Stretching zero-point energy of bromoacetyl fluoride

Consider the 6 bonds of bromoacetyl fluoride (SMILES O=C(F)CBr), with the dihedral Br–C–C–O near 120°, leaving out all other motion: 1 is C–Br (1.959 Å, a = 1.55 Å⁻¹); 2 is C–C (1.506 Å, a = 1.86 Å⁻¹); 3 is C–O (1.185 Å, a = 2.26 Å⁻¹); 4 is C–F (1.343 Å, a = 2.23 Å⁻¹); 5 is C–H (1.098 Å, a = 1.94 Å⁻¹); 6 is C–H (1.094 Å, a = 1.93 Å⁻¹). With Δrᵢ a bond's extension and aᵢ its Morse parameter, let xᵢ = aᵢΔrᵢ ∈ ℝ, pᵢ = −i∂/∂xᵢ and yᵢ = 1 − exp(−xᵢ). Wilson's kinetic matrix and B3LYP/def2-SVP force constants, rounded and without couplings under 0.4%, give symmetric matrices g and f. In cm⁻¹, H = p·gp + y·fy, with

p·gp = 3.89p₁² + 9.72p₂² + 12.6p₃² + 11.4p₄² + 68.2p₅² + 67.5p₆² − 3p₁p₂ − 2.4p₁p₅ − 2.6p₁p₆ − 7.1p₂p₃ − 4.3p₂p₄ − 3.5p₂p₅ − 3.4p₂p₆ − 7.4p₃p₄ − 3.8p₅p₆,
y·fy = 28900y₁² + 33300y₂² + 75800y₃² + 29600y₄² + 36200y₅² + 37500y₆² + 3300y₁y₂ + 650y₁y₄ + 720y₁y₅ + 530y₁y₆ + 7100y₂y₃ + 5200y₂y₄ + 870y₂y₅ + 13000y₃y₄.

Bound its lowest eigenvalue E. All claims are about this model, not about experiment.

Bounds, including any figure marked "at least", are rounded outwards (lower ones down, upper ones up); within lower bounds, ε and d·η/2 are rounded up, and the bonds' energies down. The percentages below come from the printed numbers.

Uncoupled, each bond would be a Morse oscillator with energy √(gᵢᵢfᵢᵢ) − gᵢᵢ/4, in all 334.320 + 566.495 + 974.132 + 578.046 + 1554.204 + 1574.115 = 5581.312. Since |2gᵢⱼpᵢpⱼ| ≤ ε(gᵢᵢpᵢ² + gⱼⱼpⱼ²) for ε = |gᵢⱼ|/√(gᵢᵢgⱼⱼ), and likewise for f, paying for the cross terms leaves the shares (0.601, 0.095, 0.37, 0.486, 0.829, 0.823) of the gᵢᵢ and (0.913, 0.779, 0.791, 0.767, 0.975, 0.991) of the fᵢᵢ. So E ≥ 247.78 + 154.53 + 527.53 + 353.27 + 1398.48 + 1422.93 = 4104.52, and with one quantum in bond 2 the next level is at least 4412.22.

Completing a square with any vector field F(x) gives p·gp ≥ div F − F·g⁻¹F. Take F = N(y − η) for a matrix N with diagonal d, so that div F = Σdᵢ(1 − yᵢ), and put η = f⁻¹d/2. What remains is a quadratic form, and

E ≥ tr N − d·η/2 whenever f − Nᵀg⁻¹N ⪰ 0.

For N = diag(212.3, 285.8, 691.1, 404, 1467.8, 1480.4) that matrix has the pivots 16100, 21400, 21300, 8690, 2810, 1.99, and E ≥ 4541.4 − 32.68. The choice N = √(gf) makes the matrix vanish. Its trace is half the sum of the harmonic frequencies 625.7, 924.5, 1207.2, 1958.0, 3114.3, 3210.7, which before their rounding is at least 5520.20. It has d = (326.48, 534.15, 950.95, 547.78, 1570.51, 1590.33) and η = (0.00474, 0.00635, 0.00533, 0.00747, 0.0216, 0.0212), whose unrounded values give d·η/2 ≤ 40.83.

From above, take the product of exp(−bᵢ(1 − mᵢ)xᵢ + bᵢyᵢ), with b = (86.19, 58.53, 77.56, 50.96, 23.04, 23.57) and means ⟨y⟩ = m = (0.00486, 0.00682, 0.00544, 0.00796, 0.0216, 0.0212). Its energy is 2770.79 (kinetic) + 2770.73 (variances) + 41.60 (m·fm). Ritz's method multiplies it by polynomials in y. Each distance below is to the best opposite bound, 5479.37 or 5479.72, relative to the anharmonic correction 40.83.

method | bound | distance | time
N diagonal | ≥ 4508.72 | 2380% | 30 ms
N on bonds that meet (24 entries) | ≥ 5464.4 | 38% | 40 ms
N full (36 entries) | ≥ 5479.37 | 0.86% | 20 ms
degree 0 (1 function) | ≤ 5583.2 | 254% | 40 ms
degree 2 (28 functions) | ≤ 5488.9 | 23% | 40 ms
degree 4 (210 functions) | ≤ 5480.7 | 3.3% | 60 ms
degree 6 (924 functions) | ≤ 5479.81 | 1.1% | 70 ms
degree 8 (3003 functions) | ≤ 5479.72 | 0.86% | 100 ms

Temple's inequality cannot start, since 4412.22 is 1070 below the trial energy. So 5479.37 ≤ E ≤ 5479.72 for bromoacetyl fluoride, and the uncoupled value is too high by at least 100.

Forcing some entries of N to zero, and maximizing its trace again, shows what the 5 kinds of pair with the largest |NᵢⱼNⱼᵢ| are worth; the loss is the fall in the lower bound. Couplings are relative to the geometric mean of the diagonal, and the correlation of the y's is the Ritz state's.

pairs | bonds | in g | in f | correlation | loss
(2,3) | C–C, C–O | −0.321 | 0.071 | −0.191 | 200
(3,4) | C–O, C–F | −0.309 | 0.137 | −0.220 | 150
(2,4) | C–C, C–F | −0.204 | 0.083 | −0.161 | 100
(1,2) | C–Br, C–C | −0.244 | 0.053 | −0.155 | 83
(2,6) | C–C, C–H | −0.066 | 0 | −0.031 | 35

For other masses, recalculate the full N, and the Ritz value at degree 8 with b and m adapted to the new g. A deuteron on bond 5 makes g₅₅ = 36.75 and 5067.21 ≤ E ≤ 5067.56. A deuteron on bond 6 makes g₆₆ = 36.37 and 5061.88 ≤ E ≤ 5062.23. In this model deuterium therefore prefers bond 6 (C–H), by at least 4.9 cm⁻¹.

Gaps and ratios use the printed bounds unless stated. Intermediate decimals and uncertified values are each rounded from full precision. The final lower bound is that of the full N, kept to eight decimals.